Bose–Bose mixture on the chain at filling 1/2 + 1/2

Each site of the infinite chain holds any number of bosons a and b, with n = n_a + n_b. A site has 2 neighbours.
H = −Σ_⟨ij⟩ K_ij + Σ u_i, with K_ij = a_i†a_j + b_i†b_j + h.c. and u = ¾n_a(n_a − 1) + ¾n_b(n_b − 1) − ¾n_a n_b.
Bound e, the lowest energy per site at mean density ⟨n_a⟩ = 1/2 and ⟨n_b⟩ = 1/2.

Bounds and percentage ranges are rounded outwards (lower ends down, upper ends up), and the tail's coefficients down. Gaps and other percentages come from the printed numbers.

Anderson's bound writes H as a sum of overlapping cluster Hamiltonians h, each at least its lowest level. A chemical potential handles the density: replacing u by v = u + 2n shifts e by 2. Each h conserves N = Σ n, so small N can be diagonalized (levels at or near the minimum are rounded down, to certified floors). For the tail of large N, h is bounded by a sum of one-site floors, since ±K_ij ≤ n_i + n_j, and minimizing over the composition gives u ≥ (3/16)n² − ¾n.
A bond has h = −K₁₂ + ½(v₁ + v₂). On |a, b⟩, |ab, 0⟩ (symmetrized) it is [2, −2; −2, 13/8]. For N = 0…7 the lowest levels, with their (N_a, N_b), are 0, 0 (1, 0), −0.1963 (1, 1), −0.048 (2, 1), −0.089 (2, 2), 0.228 (3, 2), 0.357 (3, 3), 0.85 (4, 3). For whole n the floor is 0.09375n² − 0.375n ≥ 0.3n − 1.2 on each end, so h ≥ 0.3N − 2.4, which is at least 0 from N = 8 on. So e ≥ −2 − 0.1963 ≥ −2.197.

For the star of bonds around a site, let h be 0.63u + 1.03n at the centre, plus the mean of 0.37u + 0.94n − K over its 2 neighbours. For N = 0…5 the lowest levels, with their (N_a, N_b), are 0, −0.011 (1, 0), −0.1117 (1, 1), −0.075 (2, 1), −0.11 (2, 2), −0.016 (3, 2), and none is below 0.011 from there to N = 13. For whole n the floor is 0.11812n² − 0.4425n ≥ 0.2n − 0.86442 on the centre and 0.034687n² − 0.16875n ≥ 0.2n − 0.97658 on each of 2 tips, so h ≥ 0.2N − 2.81758, which is at least −0.0176 from N = 14 on. The stars add up to H with u replaced by u + 1.97n, so e ≥ −1.97 − 0.1117 ≥ −2.082.

Trial states bound e from above. The best Gutzwiller product of one-site states that was found has probabilities P(0), P(1), … ≈ 0.354, 0.378, 0.197, 0.058, 0.011, 0.002, <0.001, … with |⟨a⟩| = 0.69 and |⟨b⟩| = 0.69. From its unrounded amplitudes, on-site energy 0.0023 and hopping −1.9247 give e ≤ −1.922. Products of clusters of 2 sites, holding 1/2 of the bonds, give −1.938. Matrix-product states of bond dimension 2, 4 and 8 give −1.966, −1.983 and −1.987.

In the table, a cluster's bonds first have equal weights within a class, each with its share of its ends. Then each u, n_a, n_b and bond gets its own weight. The chemical potential is optimized for every entry. Sectors up to the listed N are certified one by one, on symmetric states, which hold the lowest level by Perron–Frobenius. An asterisk means that the tail's floor is reached, so a higher N could do better. Gaps from the reweighted bounds to −1.987 are relative to T = 1.93, the size of the hopping energy in the matrix-product state.
clusters | sites | N ≤ | states in the largest sector | e ≥ (equal) | e ≥ (reweighted) | gap | seconds
bonds | 2 | 18 | 50 | −2.197 | −2.197 | 11% | 0.6
stars | 3 | 13 | 512 | −2.083 | −2.081 | 4.9% | 2
4 consecutive sites | 4 | 16 | 13625 | −2.059 | −2.055* | 3.5% | 14

For the 4 consecutive sites, leaving the weights of n, of u or of the bonds unoptimized gives −2.057, −2.058 or −2.057. With all weights free, also making equivalent sites agree on every P(n) up to n = 4 gives −2.053. Thus −2.053 ≤ e ≤ −1.987, and the Gutzwiller bound is too high by 3.3% to 6.8% of T.

With the hopping scaled by s, using reweighted stars:
s | e ≥ | Gutzwiller e ≤
1/4 | −0.653 | −0.559
1/2 | −1.110 | −0.982
3/4 | −1.592 | −1.445
5/4 | −2.574 | −2.406
3/2 | −3.070 | −2.894
2 | −4.063 | −3.878
As e is concave in s, the true hopping energy at s = 1 is at least (−4.063 + 1.987)/1 = −2.076 and at most (−1.987 + 0.653)/0.75 < −1.778.